# Finding the square that refutes an approximate density matrix: 6 electrons in 4 orbitals of pyruvic acid with its C2–C4 bond stretched to 2.70 Å

Pyruvic acid (C₃H₄O₃, SMILES CC(=O)C(=O)O, with its heavy atoms numbered from the left), with its C2–C4 bond stretched from 1.54 to 2.70 Å. Bond lengths in Å: C2–O3 1.20. We keep 6 electrons in 4 localized RHF/6-31G orbitals, and freeze the other 40. Filled in the mean field: 1 = sp(O3), 2 = p(O3), 3 = σ(C2–C4). Empty: 4 = σ*(O3–C2–C4).

H = Σ h_pq E_pq + ½ Σ (pq|rs) (E_pq E_rs − δ_qr E_ps), where E_pq = a†_p↑ a_q↑ + a†_p↓ a_q↓. It is defined by these rounded integrals, in units of 10 millihartree, with h_pq = h_qp and (pq|rs) = (qp|rs) = (rs|pq). Any others are zero.
h11 = −345, h22 = −301, h33 = −186, h44 = −189, h12 = −3, h13 = 2, h14 = 6, h23 = −9, h24 = −35, h34 = 21
(11|11) = 88, (11|22) = 68, (11|33) = 20, (11|44) = 34, (22|22) = 69, (22|33) = 25, (22|44) = 38, (33|33) = 49, (33|44) = 41, (44|44) = 45
(12|12) = 10, (14|14) = 3, (23|23) = 1, (24|24) = 8, (34|34) = 13
(11|12) = 1, (11|14) = −5, (11|24) = 16, (11|34) = −7, (22|12) = 1, (22|14) = −2, (22|23) = 1, (22|24) = 14, (22|34) = −8, (33|14) = 2, (33|23) = −1, (33|24) = −6, (33|34) = 7, (44|13) = −1, (44|14) = 1, (44|23) = 2, (44|24) = −3, (44|34) = −3
(12|13) = −1, (12|14) = 4, (12|24) = 1, (13|14) = −1, (13|34) = 1, (14|24) = −1, (23|24) = −1, (23|34) = −4

Proved bounds are rounded outwards. Means, estimates and other approximate numbers below are rounded one at a time, so a list of them can miss its exact total in the last digit, and one that shows as zero may just be small.

Several common approximations to the lowest energy E of 6 electrons aren't the energy of any state, so they can fall below E. When one does, its one- and two-electron density matrices must give a negative mean to some operator that is really nonnegative. The aim is to find a simple one, a square |A|² = A†A, since the same squares are what a rigorous lower bound would need.

## A trial state

H is small enough to diagonalize numerically, so we use the ground state and its energy to choose a short trial state, allowing up to six configurations and 20 determinants in all. For an upper bound, mix these configurations, where |22↑↓⟩ means a†_1↑ a†_1↓ a†_2↑ a†_2↓ a†_3↑ a†_4↓ acting on the vacuum, and so on:
φ1 = |2220⟩
φ2 = |2202⟩
φ3 = |2022⟩
φ4 = |22↑↓⟩ − |22↓↑⟩
φ5 = |2↑↓2⟩ − |2↓↑2⟩
φ6 = |0222⟩
The determinant |2220⟩ has the energy −2·345 − 2·301 − 2·186 + 88 + 69 + 49 + 4·68 + 4·20 + 4·25 − 2·10 − 2·1 = −1028. By the Slater–Condon rules, the lower triangle of ⟨φi|H + 1028|φj⟩ is
φ1: 0
φ2: 13, 78
φ3: 8, 1, 118
φ4: 0, −20, 2, 92
φ5: 0, −6, −10, −12, 130
φ6: 3, 0, 10, 2, 2, 211
Take ψ = 100 φ1 − 17 φ2 − 6 φ3 − 4 φ4 − 2 φ5 − φ6. Then ⟨ψ|H + 1028|ψ⟩ = −28523 and ⟨ψ|ψ⟩ = 10366, so E ≤ −1028 − 28523/10366 ≤ −1030.75.

## Three approximations

For each excited configuration φk, let v be its matrix element with φ1, d its diagonal element in the matrix above, and s = ⟨φk|φk⟩. Second-order (Epstein–Nesbet) perturbation theory gives it the amplitude −v/d and lowers the energy by v²/d. Treating the excitations as independent solves each 2 × 2 problem with φ1 exactly, which lowers the energy by √((d/2s)² + v²/s) − d/2s. The coupled electron pair approximation CEPA(0) keeps the couplings between the excitations, and solves Σ_l K_kl t_l = −v_k, with K the excited configurations' block of the matrix above. Each excitation then lowers the energy by −v t. We confine all three methods to these configurations, which we picked from the single and double excitations of φ1 in the ground state.

| configuration | v | d | s | second order | independent | CEPA(0) t | −v t |
| --- | --- | --- | --- | --- | --- | --- | --- |
| φ2 | 13 | 78 | 1 | 2.17 | 2.11 | −0.177 | 2.30 |
| φ3 | 8 | 118 | 1 | 0.54 | 0.54 | −0.066 | 0.53 |
| φ4 | 0 | 92 | 2 | 0.00 | 0.00 | −0.039 | 0.00 |
| φ5 | 0 | 130 | 2 | 0.00 | 0.00 | −0.017 | 0.00 |
| φ6 | 3 | 211 | 1 | 0.04 | 0.04 | −0.011 | 0.03 |

The energies are about −1030.75 from second-order perturbation theory, −1030.69 from independent excitations and −1030.86 from CEPA(0). Diagonalizing gives E ≈ −1030.81 (computed, not proved), so one of them is too low. Consider CEPA(0).

## Its density matrices

The linear equations make ⟨u|H − E₁|u⟩ stationary, for u = φ1 + Σ t φ and E₁ the energy of φ1, and its value is then Σ v t. So the method's energy is Σ w ⟨u|H|u⟩ for these unnormalized vectors u and weights w, with the amplitudes rounded:
u1 = φ1 − 0.177 φ2 − 0.066 φ3 − 0.039 φ4 − 0.017 φ5 − 0.011 φ6, with w = 1
u2 = φ1, with w = −0.039426
The last weight makes Σ w ⟨u|u⟩ = 1. With these rounded amplitudes, taking the means of all one- and two-electron operators by the same rule gives the energy −1030.86 and the occupations (2.000, 1.991, 1.934, 0.076), after rounding. Only φ1 has a negative weight. So a square can be negative only if it is smaller on u1 than on φ1, for their lengths.

## The search

Let P_pp = a_p↓ a_p↑ and P_pq = a_q↓ a_p↑ + a_p↓ a_q↑ remove singlet pairs, let R_pq = (√2 a_q↑ a_p↑, a_q↓ a_p↑ + a_q↑ a_p↓, √2 a_q↓ a_p↓) remove a triplet pair, and let S_pq = ½ a_p† σ a_q, with σ the Pauli matrices. Write P12 for P_pq with p = 1 and q = 2, and so on, and sum a vector's square over its components. Squares of the P and R make up the D condition, those of their adjoints the Q condition, and those of the E and S the G condition. In each of the six types P, R, P†, R†, E and S, start from an operator A that annihilates φ1, and an operator B that takes φ1, or another configuration, to the same place as A takes an excited configuration. The mean of |A + cB|² is least at c = −⟨A†B⟩/⟨B†B⟩, where it is ⟨A†A⟩ − ⟨A†B⟩²/⟨B†B⟩. To find such pairs, compute these means for every A that annihilates φ1 and every B of its type that doesn't, apart from the E_pp and S_pp.

Of the 25 pairs with |⟨A†B⟩| > 0.02 and ⟨B†B⟩ > 0.1, the table has the eight with the largest ⟨A†B⟩²/⟨B†B⟩, taking at most two of each type.

| A | B | ⟨A†A⟩ | ⟨A†B⟩ | ⟨B†B⟩ | least mean |
| --- | --- | --- | --- | --- | --- |
| P44 | P33 | 0.0364 | −0.1770 | 0.9651 | 0.0039 |
| R14 | R13 | 0.2267 | −0.1926 | 5.8004 | 0.2203 |
| R24 | R23 | 0.19956 | −0.19258 | 5.77330 | 0.1931 |
| P33† | P44† | 0.0313 | −0.1770 | 0.9606 | −0.0013 |
| E24 | E42 | 0.0093 | −0.1320 | 1.9242 | 0.0002 |
| E34 | E43 | 0.0693 | −0.3540 | 1.9272 | 0.0043 |
| S24 | S42 | 0.0070 | 0.0990 | 1.4431 | 0.0002 |
| S34 | S43 | 0.0474 | 0.2655 | 1.4409 | −0.0015 |

An operator can take part in several excitations, and then it needs a partner for each. So in each type, take up to ten operators from the leading pairs, and try every set of two to four of them that has an A and a B and is connected by means above 0.02 in size. The best set is the one whose matrix of means ⟨X†Y⟩ has the lowest eigenvalue, after a penalty for each extra operator. Of the 66 sets tried, here is the best in each type, unless it has only two operators, with the lower triangle of its matrix of means.

For removing a singlet pair:
P44: 0.0364
P22: −0.0660, 0.9951
P33: −0.1770, 0.0117, 0.9651
P23: 0.0340, 0.0060, 0.0022, 1.9256
Before rounding, its lowest eigenvalue is about −0.0008.

For moving an electron:
E24: 0.0093
E42: −0.1320, 1.9242
E43: 0.0340, 0.0000, 1.9272
Before rounding, its lowest eigenvalue is about −0.0004.

## A negative square

Among the best sets of each type, the most negative eigenvalue is about −0.0014, and comes from moving an electron with a spin matrix. Rounding its eigenvector gives the square
|S34 − 0.18 S43|²
Its matrix elements ⟨u|·|u⟩ in u1 and u2 are about 0.00045 and 0.04860. With their weights these add up to about −0.00147, and exact arithmetic confirms that the sum is negative. In ψ, which is a real state, the same square has the mean 0.00072.

## Result

So it is proved that no state, pure or mixed, has these density matrices: they break the G condition. The lowest eigenvalues of the whole D, Q and G matrices, in these operators, are about −0.0009, −0.0017 and −0.0028. Imposing all three conditions and minimizing gives a lower bound of about −1030.81 (computed, not proved), which rules out the approximate energy too, by 0.05.

# The same method for 4 electrons in 4 orbitals of ketene with its C1–C2–O angle at 165°

Ketene (C₂H₂O, SMILES C=C=O, with its heavy atoms numbered from the left), with its C1–C2–O angle set to 165°. It lies in the xy plane. Bond lengths in Å: C1–C2 1.29; C2–O 1.16. We keep 4 electrons in 4 localized RHF/6-31G orbitals, and freeze the other 18. Filled in the mean field: 1 = π(C2–O), 2 = πz(C1–C2). Empty: 3 = π*(C2–O), 4 = πz*(C1–C2–O).

H = Σ h_pq E_pq + ½ Σ (pq|rs) (E_pq E_rs − δ_qr E_ps), where E_pq = a†_p↑ a_q↑ + a†_p↓ a_q↓. It is defined by these rounded integrals, in units of 10 millihartree, with h_pq = h_qp and (pq|rs) = (qp|rs) = (rs|pq). Any others are zero.
h11 = −179, h22 = −150, h33 = −142, h44 = −129, h13 = −3, h24 = 15
(11|11) = 60, (11|22) = 30, (11|33) = 53, (11|44) = 40, (22|22) = 47, (22|33) = 38, (22|44) = 45, (33|33) = 57, (33|44) = 46, (44|44) = 50
(13|13) = 15, (14|14) = 1, (23|23) = 1, (24|24) = 12, (34|34) = 2
(11|13) = −11, (11|24) = −9, (22|13) = 7, (22|24) = 2, (33|13) = 2, (33|24) = −10, (44|13) = 4, (44|24) = −4
(12|23) = 1, (12|34) = −1, (13|24) = −1, (14|23) = −1, (14|34) = 1, (23|34) = −1

Several common approximations to the lowest energy E of 4 electrons aren't the energy of any state, so they can fall below E.

## A trial state

H is small enough to diagonalize numerically, so we use the ground state and its energy to choose a short trial state, allowing up to six configurations and 20 determinants in all. For an upper bound, mix these configurations, where |↑2↓0⟩ means a†_1↑ a†_2↑ a†_2↓ a†_3↓ acting on the vacuum, and so on:
φ1 = |2200⟩
φ2 = |0220⟩
φ3 = |2002⟩
φ4 = |↑2↓0⟩ − |↓2↑0⟩
φ5 = |↑↑↓↓⟩ − 2|↑↓↑↓⟩ + |↑↓↓↑⟩ + |↓↑↑↓⟩ − 2|↓↑↓↑⟩ + |↓↓↑↑⟩
φ6 = |0202⟩
The determinant |2200⟩ has the energy −2·179 − 2·150 + 60 + 47 + 4·30 = −431. By the Slater–Condon rules, the lower triangle of ⟨φi|H + 431|φj⟩ is
φ1: 0
φ2: 15, 101
φ3: 12, 0, 83
φ4: −2, 24, 0, 120
φ5: −6, 6, 6, −6, 696
φ6: 1, 2, 0, 2, 0, 126
Take ψ = 100 φ1 − 15 φ2 − 14 φ3 + 4 φ4 + φ5 − φ6. Then ⟨ψ|H + 431|ψ⟩ = −43097 and ⟨ψ|ψ⟩ = 10466, so E ≤ −431 − 43097/10466 ≤ −435.11.

## Three approximations

| configuration | v | d | s | second order | independent | CEPA(0) t | −v t |
| --- | --- | --- | --- | --- | --- | --- | --- |
| φ2 | 15 | 101 | 1 | 2.228 | 2.181 | −0.16086 | 2.413 |
| φ3 | 12 | 83 | 1 | 1.735 | 1.700 | −0.1454 | 1.745 |
| φ4 | −2 | 120 | 2 | 0.033 | 0.033 | 0.0495 | 0.099 |
| φ5 | −6 | 696 | 12 | 0.052 | 0.052 | 0.0117 | 0.070 |
| φ6 | 1 | 126 | 1 | 0.008 | 0.008 | −0.006 | 0.006 |

The energies are about −435.06 from second-order perturbation theory, −434.97 from independent excitations and −435.33 from CEPA(0). Diagonalizing gives E ≈ −435.26 (computed, not proved), so one of them is too low. Consider CEPA(0).

## Its density matrices

The linear equations make ⟨u|H − E₁|u⟩ stationary, for u = φ1 + Σ t φ and E₁ the energy of φ1, and its value is then Σ v t. So the method's energy is Σ w ⟨u|H|u⟩ for these unnormalized vectors u and weights w, with the amplitudes rounded:
u1 = φ1 − 0.161 φ2 − 0.145 φ3 + 0.05 φ4 + 0.012 φ5 − 0.006 φ6, with w = 1
u2 = φ1, with w = −0.05371
With these rounded amplitudes, taking the means of all one- and two-electron operators by the same rule gives the energy −435.33 and the occupations (1.941, 1.956, 0.059, 0.044), after rounding. Only φ1 has a negative weight. So a square can be negative only if it is smaller on u1 than on φ1, for their lengths.

## The search

Of the 26 pairs with |⟨A†B⟩| > 0.02 and ⟨B†B⟩ > 0.1, the table has the eight with the largest ⟨A†B⟩²/⟨B†B⟩, taking at most two of each type.

| A | B | ⟨A†A⟩ | ⟨A†B⟩ | ⟨B†B⟩ | least mean |
| --- | --- | --- | --- | --- | --- |
| P33 | P11 | 0.0259 | −0.1610 | 0.9673 | −0.0009 |
| P44 | P22 | 0.02106 | −0.14500 | 0.97725 | −0.0005 |
| P11† | P33† | 0.0260 | −0.1610 | 0.9674 | −0.0008 |
| P22† | P44† | 0.0210 | −0.1450 | 0.9772 | −0.0005 |
| E13 | E31 | 0.0618 | −0.3220 | 1.9446 | 0.0085 |
| E24 | E42 | 0.0420 | −0.2900 | 1.9544 | −0.0010 |
| S13 | S31 | 0.03975 | 0.24150 | 1.45184 | −0.0004 |
| S24 | S42 | 0.0324 | 0.2175 | 1.4667 | 0.0001 |

Of the 39 sets tried, here is the best in each type, unless it has only two operators, with the lower triangle of its matrix of means.

For removing a singlet pair:
P33: 0.0259
P13: −0.0161, 0.0100
P11: −0.1610, 0.1000, 0.9673
Before rounding, its lowest eigenvalue is about −0.0012.

For adding a singlet pair:
P11†: 0.0260
P13†: 0.0161, 0.0101
P33†: −0.1610, −0.1000, 0.9674
Before rounding, its lowest eigenvalue is about −0.0011.

For moving an electron with a spin matrix:
S13: 0.0397
S31: 0.2415, 1.4518
S42: −0.0360, −0.0110, 1.4667
Before rounding, its lowest eigenvalue is about −0.0012.

## A negative square

Among the best sets of each type, the most negative eigenvalue is about −0.0012, and comes from moving an electron with a spin matrix. Rounding its eigenvector gives the square
|S13 − 0.17 S31 + 0.02 S42|²
Its matrix elements ⟨u|·|u⟩ in u1 and u2 are about 0.00118 and 0.04395. With their weights these add up to about −0.00118, and exact arithmetic confirms that the sum is negative. In ψ, which is a real state, the same square has the mean 0.00147.

## Result

So it is proved that no state, pure or mixed, has these density matrices: they break the G condition. The lowest eigenvalues of the whole D, Q and G matrices, in these operators, are about −0.0012, −0.0012 and −0.0022. Imposing all three conditions and minimizing gives a lower bound of about −435.39 (computed, not proved), which is 0.06 below the approximate energy. So these squares rule out the method's density matrices, but this bound doesn't rule out its energy.

# The same method for 9 electrons in 6 orbitals of the carbon dioxide anion

The carbon dioxide anion (CO₂⁻, SMILES O=[C][O-], with its heavy atoms numbered from the left). It lies in the yz plane. Bond lengths in Å: O1–C, C–O3 1.25. We keep 9 electrons in 6 delocalized ROHF/6-31G* orbitals of the doublet, named by their main parts, and freeze the other 14. Filled in the mean field: 1 = π(O1–C) + π(C–O3), 2 = πx(O1–C) + πx(C–O3), 3 = π(O1–C) − π(C–O3), 4 = πx(O1–C) − πx(C–O3). Half filled: 5 = σ*(O1–C–O3). Empty: 6 = πx*(O1–C–O3). Only the repulsion integrals that round to at least 10 millihartree in size are kept, and the mean field of the others is included in h.

H = Σ h_pq E_pq + ½ Σ (pq|rs) (E_pq E_rs − δ_qr E_ps), where E_pq = a†_p↑ a_q↑ + a†_p↓ a_q↓. It is defined by these rounded integrals, in millihartree, with h_pq = h_qp and (pq|rs) = (qp|rs) = (rs|pq). Any others are zero.
h11 = −3534, h22 = −3522, h33 = −3478, h44 = −3453, h55 = −3056, h66 = −3142, h15 = 74, h26 = −97
(11|11) = 452, (11|22) = 420, (11|33) = 460, (11|44) = 425, (11|55) = 417, (11|66) = 430, (22|22) = 449, (22|33) = 424, (22|44) = 450, (22|55) = 397, (22|66) = 460, (33|33) = 495, (33|44) = 452, (33|55) = 378, (33|66) = 408, (44|44) = 487, (44|55) = 365, (44|66) = 425, (55|55) = 528, (55|66) = 469, (66|66) = 536
(12|12) = 15, (13|13) = 206, (14|14) = 15, (15|15) = 81, (16|16) = 14, (23|23) = 14, (24|24) = 192, (25|25) = 14, (26|26) = 99, (34|34) = 19, (35|35) = 55, (46|46) = 95, (56|56) = 36
(11|15) = −17, (11|26) = 15, (22|15) = −10, (33|15) = −60, (33|26) = 54, (44|15) = −47, (44|26) = 67, (55|15) = 80, (55|26) = −55, (66|15) = 39, (66|26) = −56
(12|34) = 15, (12|56) = −13, (13|24) = 170, (13|35) = −97, (13|46) = 115, (14|23) = 14, (15|26) = −66, (16|25) = −12, (16|56) = 14, (24|35) = −81, (24|46) = 128, (25|56) = −14, (35|46) = −60

Several common approximations to the lowest energy E of 9 electrons aren't the energy of any state, so they can fall below E.

## A trial state

H is small enough to diagonalize numerically, so we use the ground state and its energy to choose a short trial state, allowing up to six configurations and 20 determinants in all. For an upper bound, mix these configurations, where |2222↑0⟩ means a†_1↑ a†_1↓ a†_2↑ a†_2↓ a†_3↑ a†_3↓ a†_4↑ a†_4↓ a†_5↑ acting on the vacuum, and so on:
φ1 = |2222↑0⟩
φ2 = |2220↑2⟩
φ3 = |↑↑222↓⟩ − |↑↓222↑⟩
φ4 = |2022↑2⟩
φ5 = |22↑↑2↓⟩ − |22↑↓2↑⟩
φ6 = |2↑22↑↓⟩ + |2↑22↓↑⟩ − 2|2↓22↑↑⟩
The determinant |2222↑0⟩ has the energy −2·3534 − 2·3522 − 2·3478 − 2·3453 − 3056 + 452 + 449 + 495 + 487 + 4·420 + 4·460 + 4·425 + 2·417 + 4·424 + 4·450 + 2·397 + 4·452 + 2·378 + 2·365 − 2·15 − 2·206 − 2·15 − 81 − 2·14 − 2·192 − 14 − 2·19 − 55 = −16581. By the Slater–Condon rules, the lower triangle of ⟨φi|H + 16581|φj⟩ is
φ1: 0
φ2: 95, 953
φ3: 120, 0, 2085
φ4: 99, 192, 119, 1069
φ5: 120, 120, 326, 0, 1781
φ6: −18, 384, 147, 192, 243, 3285
Take ψ = 200 φ1 − 17 φ2 − 9 φ3 − 15 φ4 − 11 φ5 + 5 φ6. Then ⟨ψ|H + 16581|ψ⟩ = −1148109 and ⟨ψ|ψ⟩ = 41068, so E ≤ −16581 − 1148109/41068 ≤ −16608.9.

## Three approximations

| configuration | v | d | s | second order | independent | CEPA(0) t | −v t |
| --- | --- | --- | --- | --- | --- | --- | --- |
| φ2 | 95 | 953 | 1 | 9.47 | 9.38 | −0.0878 | 8.34 |
| φ3 | 120 | 2085 | 2 | 6.91 | 6.86 | −0.0462 | 5.54 |
| φ4 | 99 | 1069 | 1 | 9.17 | 9.09 | −0.07645 | 7.57 |
| φ5 | 120 | 1781 | 2 | 8.09 | 8.01 | −0.0566 | 6.79 |
| φ6 | −18 | 3285 | 6 | 0.10 | 0.10 | 0.0265 | 0.48 |

The energies are about −16614.7 from second-order perturbation theory, −16614.4 from independent excitations and −16609.7 from CEPA(0). Diagonalizing gives E ≈ −16612.7 (computed, not proved), so two of them are too low. Consider second-order perturbation theory.

## Its density matrices

For u = φ1 + t φk, and E₁ the energy of φ1, ⟨u|H − E₁|u⟩ is 2tv + t²d, which is −v²/d at t = −v/d. So the method's energy is Σ w ⟨u|H|u⟩ for these unnormalized vectors u and weights w, with the amplitudes rounded:
u1 = φ1 − 0.1 φ2, with w = 1
u2 = φ1 − 0.058 φ3, with w = 1
u3 = φ1 − 0.093 φ4, with w = 1
u4 = φ1 − 0.067 φ5, with w = 1
u5 = φ1 + 0.005 φ6, with w = 1
u6 = φ1, with w = −4.034505
With these rounded amplitudes, taking the means of all one- and two-electron operators by the same rule gives the energy −16614.7 and the occupations (1.993, 1.976, 1.991, 1.971, 1.016, 0.053), after rounding. Only φ1 has a negative weight. So a square can be negative only if it is smaller on the other vectors, taken together, than on φ1, for their lengths.

## The search

Of the 32 pairs with |⟨A†B⟩| > 0.02 and ⟨B†B⟩ > 0.1, the table has the eight with the largest ⟨A†B⟩²/⟨B†B⟩, taking at most two of each type.

| A | B | ⟨A†A⟩ | ⟨A†B⟩ | ⟨B†B⟩ | least mean |
| --- | --- | --- | --- | --- | --- |
| P66 | P44 | 0.01865 | −0.10000 | 0.98102 | 0.0085 |
| P44† | P66† | 0.0100 | −0.1000 | 0.9655 | −0.0004 |
| R12† | R56† | 0.0101 | 0.1740 | 2.8968 | −0.0004 |
| R34† | R56† | 0.01347 | 0.20100 | 2.89678 | −0.0005 |
| E46 | E53 | 0.03796 | 0.13400 | 0.98429 | 0.0197 |
| E46 | E64 | 0.0380 | −0.2000 | 1.9558 | 0.0175 |
| S26 | S62 | 0.0130 | 0.1395 | 1.4550 | −0.0004 |
| S46 | S64 | 0.0150 | 0.1500 | 1.4534 | −0.0005 |

Of the 46 sets tried, here is the best in each type, unless it has only two operators, with the lower triangle of its matrix of means.

For removing a singlet pair:
P66: 0.0186
P22: −0.0930, 0.9845
P44: −0.1000, 0.0000, 0.9810
Before rounding, its lowest eigenvalue is about −0.0003.

For adding a singlet pair:
P22†: 0.0086
P44†: 0.0000, 0.0100
P66†: −0.0930, −0.1000, 0.9655
Before rounding, its lowest eigenvalue is about −0.0098.

For adding a triplet pair:
R12†: 0.0101
R34†: 0.0000, 0.0135
R56†: 0.1740, 0.2010, 2.8968
Before rounding, its lowest eigenvalue is about −0.0124.

For moving an electron:
E35: 0.0090
E46: 0.0000, 0.0380
E53: 0.0000, 0.1340, 0.9843
E64: 0.1340, −0.2000, 0.0000, 1.9558
Before rounding, its lowest eigenvalue is about −0.0138.

## A negative square

Among the best sets of each type, the most negative eigenvalue is about −0.0138, and comes from moving an electron. Rounding its eigenvector gives the square
|−0.99 E35 + E46 − 0.13 E53 + 0.17 E64|²
Its matrix elements ⟨u|·|u⟩ in u1, u2, u3, u4, u5 and u6 are about 0.02687, 0.07489, 0.07485, 0.02203, 0.07471 and 0.07470. With their weights these add up to about −0.02803, and exact arithmetic confirms that the sum is negative. In ψ, which is a real state, the same square has the mean 0.00344.

## Result

So it is proved that no state, pure or mixed, has these density matrices: they break the G condition. The lowest eigenvalues of the whole D, Q and G matrices, in these operators, are about −0.0004, −0.0124 and −0.0139. Imposing all three conditions and minimizing gives a lower bound of about −16615.0 (computed, not proved), which is 0.3 below the approximate energy. So these squares rule out the method's density matrices, but this bound doesn't rule out its energy.